A lower bound worked in full for BO₂ with O1–B–O2 at 135°, (3e, 3o)

The model geometry is linear, with these bond lengths in Å: each B–O 1.26. From there the angle O1–B–O2 is set to 135°. H is the Coulomb Hamiltonian of 3 electrons in the 3 natural orbitals of a ²A₂ CASSCF/cc-pVDZ solution, with 9 inner orbitals (5 a₁, 4 b₂) kept full.

Orbitals (C2v labels; main atomic weights):
1 (b₁): π(B–O); O 2p 65%, B 2p 34%
2 (a₂): nonbonding π; O 2p 100%
3 (b₁): π*(B–O); B 2p 65%, O 2p 33%

With E_pq = Σ_σ a†_pσ a_qσ, and leaving out the constant energy of the nuclei and inner orbitals, H = Σ h_pq E_pq + ½ Σ (pq|rs)(E_pq E_rs − δ_qr E_ps). The integrals below, rounded to whole millihartrees (mEh), define this finite model, whose lower bounds say nothing about the continuum. Those not related to them by permutation symmetry are zero.
h₁₁ = −1334, h₂₂ = −1267, h₃₃ = −830, h₁₃ = 72
(11|11) = 436, (22|22) = 516, (33|33) = 451, (11|22) = 455, (11|33) = 433, (22|33) = 438
(12|12) = 199, (13|13) = 92, (23|23) = 128
(11|13) = −34, (12|23) = −151, (13|22) = −97, (13|33) = −13

Enclose its lowest doublet energy E by a trial state and a certificate short enough to check.

Energy bounds are rounded outwards (lower ones down, upper ones up), and floors on eigenvalues and the certificate's constant are rounded down. Gaps come from the printed energies.

The determinant Φ with occupations |210⟩ has E₀ = 2h₁₁ + h₂₂ + (11|11) + 2(11|22) − (12|12) = −2788. These orthogonal functions have its spin:
E₂₁E₃₂Φ, with squared norm 2 and coupling to Φ −h₁₃ − (11|13) + 2(12|23) − (13|22) = −243
E₃₁²Φ/2, with coupling to Φ (13|13) = 92, lies −2h₁₁ + 2h₃₃ − (11|11) + (33|33) − 2(11|22) + 2(22|33) + (12|12) − (23|23) = 1060 above it
On Φ and these, H − E₀ has the lower triangle [0; −243, 1544; 92, 189, 1060]. The coefficients 1, 0.16, −0.11 give E ≤ −2788 − 52.3004/1.0633 ≤ −2837.18. Full CI, which is numerically exact, gives E ≤ −2846.747, so the correlation energy E₀ − E is 58.747 mEh.

On 3 electrons, H is a sum over pairs of K = (h + h′)/2 + v, where h and h′ act on the pair's two electrons and v is their repulsion. A doublet has on average 1.5 singlet and 1.5 triplet pairs. Each costs at least K's lowest eigenvalue for its spin (the D condition). The normalized pair 11 has 2×(−1334)/2 + 436 = −898.0, and 12 has (−1334 − 1267)/2 + 455 ± 199. Here are K's blocks, as rounded lower triangles, each with a floor on its eigenvalues that was proved by exact elimination.
Singlet 11, 13, 22, 33: [−898.0; 2.8, −557.0; 199.0, −213.5, −751.0; 92.0, 32.5, 128.0, −379.0] ≥ −1072.0
Singlet 12, 23: [−646.5; −212.0, −482.5] ≥ −791.9
Triplet 12, 23: [−1044.5; −90.0, −738.5] ≥ −1069.1
Triplet 13: −741.0
So E ≥ −1.5×1072.0 − 1.5×1069.1 ≥ −3211.7, a gap of 621% of the correlation energy.

Holes give the Q condition. The full shell has the Fock elements F₁₁ = −1334 + 436 + 2×455 − 199 + 2×433 − 92 = 587, F₂₂ = −1267 + 516 + 2×455 − 199 + 2×438 − 128 = 708, F₃₃ = −830 + 451 + 2×433 − 92 + 2×438 − 128 = 1143 and F₁₃ = −18, and the energy tr(h + F) = −993. Its 3 holes have −F for h and the same repulsion, and form 1.5 singlet and 1.5 triplet pairs.
Singlet 11, 13, 22, 33: [−151.0; −35.4, −340.0; 199.0, −213.5, −192.0; 92.0, −5.7, 128.0, −692.0] ≥ −731.9
Singlet 12, 23: [6.5; −239.0, −359.5] ≥ −477.6
Triplet 12, 23: [−391.5; −63.0, −615.5] ≥ −632.1
Triplet 13: −524.0
So E ≥ −993 − 1.5×731.9 − 1.5×632.1 = −3039.0, a gap of 327%.

Subtracting squares first does better. Let γ_pq = ⟨E_pq⟩ and Γ_pq,rs = Σ_στ ⟨a†_pσ a†_qτ a_sτ a_rσ⟩ = Γ_qp,sr = Γ_rs,pq in a real state, so that ⟨H⟩ = Σ h_pq γ_pq + ½ Σ (pr|qs) Γ_pq,rs. ‖B‖² is ⟨B†B⟩ summed over any spin components, and P†_pq = a†_p↑a†_q↓ + a†_q↑a†_p↓ (one term if p = q).
s₁ = ‖E₂₃ − 0.83E₁₂ − 0.3E₂₁ + 0.25E₃₂‖² = 0.09γ₁₁ + 0.7514γ₂₂ + γ₃₃ − 0.6γ₁₃ + 0.7789Γ₁₂,₂₁ + 1.0625Γ₂₃,₃₂ + 0.498Γ₁₁,₂₂ − 1.015Γ₁₂,₂₃ − 1.81Γ₁₃,₂₂ + 0.5Γ₂₂,₃₃
s₂ = ‖P†₁₁ + 0.39P†₂₂ + 0.15P†₃₃‖² = 1.1746 − γ₁₁ − 0.1521γ₂₂ − 0.0225γ₃₃ + 0.5Γ₁₁,₁₁ + 0.07605Γ₂₂,₂₂ + 0.01125Γ₃₃,₃₃ + 0.39Γ₁₁,₂₂ + 0.15Γ₁₁,₃₃ + 0.0585Γ₂₂,₃₃
s₃ = ‖P†₁₂ − 0.3P†₂₃‖² = 2.18 − γ₁₁ − 1.09γ₂₂ − 0.09γ₃₃ + 0.6γ₁₃ + Γ₁₂,₁₂ + Γ₁₂,₂₁ + 0.09Γ₂₃,₂₃ + 0.09Γ₂₃,₃₂ − 0.6Γ₁₂,₂₃ − 0.6Γ₁₂,₃₂
s₄ = ‖P†₂₂ − 0.38P†₁₁ − 0.06P†₃₃‖² = 1.148 − 0.1444γ₁₁ − γ₂₂ − 0.0036γ₃₃ + 0.0722Γ₁₁,₁₁ + 0.5Γ₂₂,₂₂ + 0.0018Γ₃₃,₃₃ − 0.38Γ₁₁,₂₂ + 0.0228Γ₁₁,₃₃ − 0.06Γ₂₂,₃₃
s₅ = ‖E₁₂ + 0.83E₂₃ − 0.31E₃₂ − 0.25E₂₁‖² = 0.0625γ₁₁ + 1.0961γ₂₂ + 0.6889γ₃₃ − 0.415γ₁₃ + 1.0625Γ₁₂,₂₁ + 0.785Γ₂₃,₃₂ − 0.5Γ₁₁,₂₂ − 1.035Γ₁₂,₂₃ + 1.815Γ₁₃,₂₂ − 0.5146Γ₂₂,₃₃

In ⟨H⟩ − 161.9s₁ − 389.2s₂ − 153.4s₃ − 73.2s₄ − 22s₅, these coefficients change:
constant: −1.1746×389.2 − 2.18×153.4 − 1.148×73.2 ≥ −875.6
γ₁₁: −1334 − 0.09×161.9 + 389.2 + 153.4 + 0.1444×73.2 − 0.0625×22 ≈ −796.78
γ₂₂: −1267 − 0.7514×161.9 + 0.1521×389.2 + 1.09×153.4 + 73.2 − 1.0961×22 ≈ −1113.16
γ₃₃: −830 − 161.9 + 0.0225×389.2 + 0.09×153.4 + 0.0036×73.2 − 0.6889×22 ≈ −984.23
γ₁₃: 144 + 0.6×161.9 − 0.6×153.4 + 0.415×22 = 158.23
Γ₁₁,₁₁: 218 − 0.5×389.2 − 0.0722×73.2 ≈ 18.11
Γ₁₂,₁₂: 455 − 153.4 = 301.6
Γ₁₂,₂₁: 199 − 0.7789×161.9 − 153.4 − 1.0625×22 ≈ −103.88
Γ₂₂,₂₂: 258 − 0.07605×389.2 − 0.5×73.2 ≈ 191.8
Γ₂₃,₂₃: 438 − 0.09×153.4 ≈ 424.19
Γ₂₃,₃₂: 128 − 1.0625×161.9 − 0.09×153.4 − 0.785×22 ≈ −75.09
Γ₃₃,₃₃: 225.5 − 0.01125×389.2 − 0.0018×73.2 ≈ 220.99
Γ₁₁,₂₂: 199 − 0.498×161.9 − 0.39×389.2 + 0.38×73.2 + 0.5×22 ≈ 5.4
Γ₁₁,₃₃: 92 − 0.15×389.2 − 0.0228×73.2 ≈ 31.95
Γ₁₂,₂₃: −302 + 1.015×161.9 + 0.6×153.4 + 1.035×22 ≈ −22.86
Γ₁₂,₃₂: −194 + 0.6×153.4 = −101.96
Γ₁₃,₂₂: −302 + 1.81×161.9 − 1.815×22 ≈ −48.89
Γ₂₂,₃₃: 128 − 0.5×161.9 − 0.0585×389.2 + 0.06×73.2 + 0.5146×22 ≈ 40
Sharing each, unrounded, among its equal moments gives new integrals, and a new K.
Singlet 11, 13, 22, 33: [−760.55; 7.86, −365.50; 5.40, −34.57, −729.56; 31.95, 37.56, 40.00, −542.25] ≥ −765.15
Singlet 12, 23: [−757.25; −22.85, −699.60] ≥ −765.21
Triplet 12, 23: [−549.49; −0.01, −549.41] ≥ −549.50
Triplet 13: at least −549.51
So E ≥ −875.6 − 1.5×765.21 − 1.5×549.51 = −2847.68, a gap of 1.6%, and with the short trial state −2847.68 ≤ E ≤ −2837.18.

What each square buys, with the weights optimized afresh each time:
square | E ≥ with those up to it | E ≥ with all but it
s₁ | −2967.0 | −2921.6
s₂ | −2911.2 | −2935.9
s₃ | −2859.7 | −2911.2
s₄ | −2848.3 | −2857.4
s₅ | −2847.6 | −2848.3

A semidefinite program over all squares of aa, a†a† and a†a (DQG) certifies −2847.494 (a gap of 1.3%, in 0.03 s). Adding T1 and T2′, the sums of two squares of cubic operators whose three-electron terms cancel, gives −2846.748 (exact but for rounding).